The mixture A₃B₂ in a three-dimensional trap, with Coulomb forces

Three bosons A of mass 2 and two bosons B of mass 1 move in ℝ³, each with p²/2m + ½mx² (ħ = ω = 1). A pair at distance r has V = 2.25/r for AA, V = 1.5/r for AB and V = 1/r for BB. E is the ground-state energy.

Bounds, including those on the pairs' levels, are rounded outwards (lower ones down, upper ones up). The gap and its percentage come from the printed numbers.

The total mass is 6 + 2 = 8. Post's identity makes H − 3/2 a sum of pair terms ½wp² + ½kr² + V, with k = mm′/8 and w = (m + m′)²/(8mm′). Bazley's projection certifies their levels.
pair | number | k | w | √(wk) | first order | level ≥
AA | 3 | 1/2 | 1/2 | 0.5000 | 0.7500 + 2.5389 | 2.4971
AB | 6 | 1/4 | 9/16 | 0.3750 | 0.5625 + 1.3820 | 1.5820
BB | 1 | 1/8 | 1/2 | 0.2500 | 0.3750 + 0.7979 | 0.9807
So E ≥ 1.5 + 3 × 2.4971 + 6 × 1.5820 + 0.9807 = 19.4640.

The internal kinetic energy of A₃ and B₂ can be reshared, since any normalized mix of pᵢ − P/N, pⱼ − P′/N′ and two species' relative momentum is conjugate to r, with P and P′ their total momenta. A share s from N bosons of total mass M gives like pairs w = 4s/M, and n unlike pairs √w = Σ√(s(N − 1)²/Mn) + √((M + M′)²/8MM′n). A gives 0.74 (was 3/4) to AA and 0.26 (was 1/4) to AB; B gives 0.74 (was 3/4) to AB and 0.26 (was 1/4) to BB (0.58 s to optimize).
pair | w, rounded down | √(wk) | first order | level ≥
AA | 0.74 × 2/3 ≥ 0.49333 | 0.49665 | 0.7450 + 2.5474 | 2.4939
AB | [√(0.26 × 1/9) + √(0.74 × 1/12) + √(1/9)]² ≥ 0.56494 | 0.3758 | 0.5637 + 1.3805 | 1.5828
BB | 0.26 × 2 ≥ 0.52000 | 0.25495 | 0.3824 + 0.7901 | 0.9856
Now E ≥ 1.5 + 3 × 2.4939 + 6 × 1.5828 + 0.9856 = 19.4641.

From above take exp(−½Σar²), with a = 0.19 for AA, 0.12 for AB and 0.065 for BB. A pair has ⟨r²⟩ = (3/2)R and ⟨1/r⟩ = 2/√(πR), where R is its resistance in a network of conductances a. Modes within A have stiffness 3 × 0.19 + 2 × 0.12 = 0.81 and within B have stiffness 3 × 0.12 + 2 × 0.065 = 0.49. Energies are rounded up.
pair | R | (3/4)a(1/m + 1/m′) | (3/4)kR | ⟨V⟩ | all such pairs
AA | 2/0.81 ≈ 2.4691 | 0.1425 | 0.9260 | 1.6158 | 8.0529
AB | (2/3)/0.81 + (1/2)/0.49 + 1/0.7200 ≈ 3.2323 | 0.1350 | 0.6061 | 0.9415 | 10.0956
BB | 2/0.49 ≈ 4.0816 | 0.0975 | 0.3827 | 0.5586 | 1.0388
With the centre of mass, E ≤ 20.6873.

So 19.4641 ≤ E ≤ 20.6873. The gap 1.2232 is 11% of the trial state's Σ|⟨V⟩| = 11.1, and resharing gained little. Gaussians of the unrounded widths overshoot the reshared levels by totals of 0.5932 for AA, 0.5753 for AB and 0.0513 for BB, leaving 0.0034 for the trial state's extra kinetic energy and rounding.

Scaling every V gives:
V for AB | A's share to AB | Post | reshared | upper
0.3/r | 0.27 | 10.539 | 10.539 | 10.635
6/r | 0.25 | 41.096 | 41.096 | 46.852